Casimir bounds for V₇Cr₂ as a 9-site fragment of the face-centred cubic lattice

Sites 1, 3, 5…9 are V⁴⁺ (s = 1/2); sites 2, 4 are Cr³⁺ (s = 3/2). H = Σ J Sᵢ·Sⱼ over 16 bonds (model values, cm⁻¹):
J = 200 on 1–3, 1–5, 1–6, 3–5, 3–7, 5–6, 5–7, 5–9, 6–7, 6–8, 6–9, 7–8, 7–9
J = 30 on 2–5, 4–5
J = 20 on 2–4
Bound E₀, the lowest of its 2048 energies, by splitting H into solvable pieces.

Bounds are rounded outwards (lower ones down, upper ones up). Gaps, the slack and its shares come from the printed numbers.

If H is a sum of pieces, E₀ is at least the sum of their lowest eigenvalues. S(A) sums the spins on the sites A, so S(A)² = Σ s(s+1) + 2Σ Sᵢ·Sⱼ. Two such spins of sizes a and b, coupled to c (written a ⊗ b → c), have S(A)·S(B) = [c(c+1) − a(a+1) − b(b+1)]/2. Images are under the 4 symmetries generated by (2 4) and (1 3)(6 7).

Minimizing each bond, E₀ ≥ −13×200×(1/2)×(1/2 + 1) − 20×(3/2)×(3/2 + 1) − 2×30×(1/2)×(3/2 + 1) = −2100. That would need S₅·S(1,2,3,4,6,7,9) = −5×0.75 − 2×1.25 = −6.25, below its minimum −3.25.

A star is a site with some of its neighbours. A linear program shares the couplings among stars:
  30 S₅·S(1,2,3,4,6,7,9) ≥ −30×(1/2)×(11/2 + 1) = −97.5
  70 S₅·S(1,3,6,7,9) ≥ −70×(1/2)×(5/2 + 1) = −122.5
  100 S₆·S(1,5,7,8,9) ≥ −100×(1/2)×(5/2 + 1) = −175; likewise S₇·S(3,5,6,8,9)
  100 S₁·S(3,5,6) ≥ −100×(1/2)×(3/2 + 1) = −125; likewise S₃·S(1,5,7)
  100 S₉·S(5,6,7) ≥ −100×(1/2)×(3/2 + 1) = −125
  100 S₈·S(6,7) ≥ −100×(1/2)×(1 + 1) = −100
  20 S₂·S₄ ≥ −20×(3/2)×(3/2 + 1) = −75
Pairs in several pieces get their full J: 2×100 = 200 on 1–3, 1–6, 6–7, 6–8, 6–9; 100 + 70 + 30 = 200 on 1–5, 5–6, 5–9 (and pairs equivalent by symmetry). So E₀ ≥ −97.5 − 122.5 − 2×175 − 2×125 − 125 − 100 − 75 = −1120. No weights do better: ⟨Sᵢ·Sⱼ⟩ = −0.5 on 1–3, 1–6, 3–7, 6–8, 7–8; −0.25 on 1–5, 3–5, 5–6, 5–7, 6–7, 6–9, 7–9; −3.75 on 2–4; −0.75 on 2–5, 4–5, 5–9 obeys all such inequalities at this energy. But it makes S(2,4,5)² = 8.25 + 2×(−3.75 − 2×0.75) = −2.25, below its minimum 0.75.

Adding triangles and tetrahedra:
  50 S₆·S(1,8,9) ≥ −50×(1/2)×(3/2 + 1) = −62.5; likewise S₇·S(3,8,9)
  50 S₁·S(3,6) ≥ −50×(1/2)×(1 + 1) = −50; likewise S₃·S(1,7)
  50 S(1,3,5)² ≥ 50×(1/2)×(3/2) = 37.5
  50 S(1,5,6)² ≥ 50×(1/2)×(3/2) = 37.5; likewise S(3,5,7)²
  10 S(2,4,5)² ≥ 10×(1/2)×(3/2) = 7.5
  10 S₅·S(2,4) ≥ −10×(1/2)×(3 + 1) = −20
  50 S(5,6,9)² ≥ 50×(1/2)×(3/2) = 37.5; likewise S(5,7,9)²
  75 S(6,7,8)² ≥ 75×(1/2)×(3/2) = 56.25
  25 S(6,7,9)² ≥ 25×(1/2)×(3/2) = 18.75
Pairs in several pieces get their full J: 100 + 2×50 = 200 on 1–3, 1–6, 6–9; 2×100 = 200 on 1–5, 5–6, 5–9; 20 + 10 = 30 on 2–5; 150 + 50 = 200 on 6–7, 6–8 (and pairs equivalent by symmetry). Subtract the squares' s(s+1) terms, 1060×0.75 + 20×3.75 = 870. So E₀ ≥ −2×62.5 − 2×50 + 37.5 + 2×37.5 + 7.5 − 20 + 2×37.5 + 56.25 + 18.75 − 870 = −845. Bicliques such as S(1,7)·S(3,5,6) gain nothing.

Any state's mean energy bounds E₀ from above. A collinear state with 2, 3, 5, 6 down frustrates 2–5, 3–5, 5–6, 7–8, 7–9 and gives −9×50 − 45 − 22.5 + 22.5 + 4×50 = −295. In a coupled state Sᵢ acts as gᵢS(A) (projection theorem), with g = 1 at first. Joining A to B adds the energy K times the product S(A)·S(B), where K = Σ J gᵢgⱼ over the bonds between them:
  Align S(3,5) to 1: g = 1/2, inner bonds 200×0.25 = 50.
  Align S(8,9) to 1: g = 1/2.
  S₂ with S₄, 3/2 ⊗ 3/2 → 0: product (0 − 3.75 − 3.75)/2 = −3.75, K = 20, energy −75.
  S₁ with S(3,5), 1/2 ⊗ 1 → 1/2: product (0.75 − 0.75 − 2)/2 = −1, K = 2×200×(1/2) = 200, energy −200; g scales by (0.75 − 1)/0.75 = −1/3 and 4/3.
  S₆ with S(8,9), 1/2 ⊗ 1 → 1/2: product (0.75 − 0.75 − 2)/2 = −1, K = 2×200×(1/2) = 200, energy −200; g scales by (0.75 − 1)/0.75 = −1/3 and 4/3.
  S(1,3,5) with S(6,8,9), 1/2 ⊗ 1/2 → 1: product (2 − 0.75 − 0.75)/2 = 0.25, K = 200×(−1/3)×(−1/3) + 200×(−1/3)×(2/3) + 200×(2/3)×(2/3) = 200/3, energy 50/3; g scales by 1/2 and 1/2.
  S(1,3,5,6,8,9) with S₇, 1 ⊗ 1/2 → 1/2: product (0.75 − 2 − 0.75)/2 = −1, K = 4×200×(1/3) + 200×(−1/6) = 700/3, energy −700/3.
So E₀ ≤ 50 − 75 − 2×200 + 50/3 − 700/3 = −1925/3, with S = 1/2 carried by S(1,3,5…9).

method | certified E₀ | relative gap to −681.78
16 bonds | ≥ −2100.00 | 208%
+ 187 stars | ≥ −1120.00 | 64%
+ 10 triangles and tetrahedra | ≥ −845.00 | 24%
+ 17 bicliques | ≥ −845.00 | 24%
+ mixtures of S(A)², S(B)², S(A)·S(B) (0.2 s) | ≥ −707.97 | 3.8%
SDP, ⟨O†O⟩ ≥ 0 for O linear in the spins (19 moments, <0.1 s) | ≥ −1010.85 | 48%
SDP, O quadratic (178 moments, <0.1 s) | ≥ −692.47 | 1.6%
collinear | ≤ −295.00 | 57%
coupled | ≤ −641.66 | 5.9%
diagonalization (blocks ≤ 104, <0.1 s) | −681.79 to −681.78 | 0

Uncertified ⟨Sᵢ·Sⱼ⟩, averaged over images, in the ground state (coupled state in brackets): −0.14 (−0.50) on 1–3, −0.24 (−0.13) on 1–5, −0.52 (−0.15) on 1–6, −3.75 (−3.75) on 2–4, 0.00 (0.00) on 2–5, 0.12 (−0.19) on 5–6, −0.56 (0.11) on 5–9, −0.14 (0.17) on 6–7, −0.24 (−0.42) on 6–8, −0.22 (−0.42) on 6–9. The last split's slack, −681.78 + 845 = 163.22, divides among its pieces by how far their means in that state (from unrounded correlations) exceed their minima:
piece | mean | minimum | share with images
50 S₁·S(3,6) | −32.7 | −50 | 21%
50 S₆·S(1,8,9) | −48.8 | −62.5 | 17%
50 S(1,5,6)² | 48.8 | 37.5 | 14%
10 S₅·S(2,4) | 0 | −20 | 12%
75 S(6,7,8)² | 75.6 | 56.25 | 12%
50 S(5,6,9)² | 46.5 | 37.5 | 11%
50 S(1,3,5)² | 50.4 | 37.5 | 8%
25 S(6,7,9)² | 27.4 | 18.75 | 5%
10 S(2,4,5)² | 7.5 | 7.5 | 0%

Diagonalization finds S = 1/2 for the ground state. It puts other total spins, led by 3/2, above −667.05, so at least 14.73 cm⁻¹ higher.